As–H stretches of methylarsine with 2 quanta

In methylarsine (SMILES C[AsH2]), take 2 As–H bonds that share their As atom, namely those of the AsH₂ group, and no other motion. With Δrᵢ a bond's extension and Morse parameters a = 1.54 Å⁻¹, let xᵢ = aᵢΔrᵢ ∈ ℝ, pᵢ = −i∂/∂xᵢ and yᵢ = 1 − exp(−xᵢ). Masses, angles and B3LYP/def2-SVP force constants, rounded, give in cm⁻¹

H = 40.2(p₁² + p₂²) − 0.03p₁p₂ + 29300(y₁² + y₂²) − 280y₁y₂.

With eigenvalues E₀ ≤ E₁ ≤ … counted by multiplicity, enclose the cluster E₃ to E₅, in which the bonds share 2 quanta. All claims are about this model, not about experiment.

Bounds, including derived ones and the highest Ritz value, are rounded outwards (lower ones down, upper ones up), and the fraction paid for each cross term is rounded up. Percentages come from the printed numbers.

Uncoupled, the Morse levels are 2170.585(v + ½) − 40.2(v + ½)². In products of those states the cluster's diagonal energies are 6250.0 for |20⟩, |02⟩; 6330.0 for |11⟩. Moving one quantum gives elements such as ⟨20|H|11⟩ = −7.2; for harmonic bonds 1 and 2 with a single quantum it would be −0.015·27.00 − 140/27.00 = −5.6, where 27.00 is √(29300/40.2). The eigenvalues of this block are the usual local-mode estimate, and are not bounds.

To count levels, pay for each cross term out of its two squares (2|ab| ≤ a² + b²). That leaves 0.999 of the pᵢ² terms and 0.995 of the yᵢ² terms, so H is at least a sum of Morse oscillators with levels 2164.069(v + ½) − 40.1598(v + ½)². It gives E₃ ≥ 6231.1, which is 17.4 too low. But it has just 6 states with at most 2 quanta, and the lowest of the others, |03⟩, proves E₆ ≥ 8154.2.

That is 1823 above the highest Ritz value in those 6 products, 6331.29, so Temple's inequality, with that Ritz vector's variance, gives E₅ ≥ 6331.23. For the other levels it would divide by spacings inside the cluster. Lehmann's method needs only the outer gap: if (H − λ)(H − 8154.2) is negative on a j-dimensional space, then E_(6−j) > λ. The table gives the distance between Lehmann's and Ritz's bounds before rounding (but with their floating-point margins), for three levels and for the widest in the cluster, which is also given relative to the cluster's spread of 82.8.

quanta in the basis | functions | E₀ | E₃ | E₅ | widest | widest/spread | time
≤ 2 | 6 | 0.00027 | 0.037 | 0.058 | 0.058 | 0.070% | 20 ms
≤ 4 | 15 | 1.9×10⁻⁶ | 0.0041 | 0.0045 | 0.0045 | 0.0054% | 20 ms
≤ 6 | 28 | 3.9×10⁻⁸ | 7.1×10⁻⁵ | 5.4×10⁻⁵ | 7.1×10⁻⁵ | 8.6×10⁻⁵% | 20 ms
≤ 8 | 45 | 2.3×10⁻⁸ | 1.6×10⁻⁶ | 1.1×10⁻⁶ | 1.6×10⁻⁶ | 1.9×10⁻⁶% | 30 ms

The best enclosures are 2150.38353 ≤ E₀ ≤ 2150.38354 and the following. The last column is the Ritz state's weight on products with all quanta in one bond, uncertified.

level | enclosure | block's eigenvalue | which is | weight
E₃ | [6248.47222, 6248.47223] | 6248.4909 | too high | 0.98
E₄ | [6250.14709, 6250.14710] | 6250.1705 | too high | 1.00
E₅ | [6331.25832, 6331.25834] | 6331.2805 | too high | 0.02

The same calculation encloses the lower clusters. The lowest 2 levels of a cluster span [10.559, 10.560] with 1 quantum and [1.6748, 1.6749] with 2. So for these As–H bonds the span provably shrinks from 1 to 2 quanta.

Gaps and ratios use the printed bounds unless stated. Intermediate decimals and uncertified values are each rounded from full precision.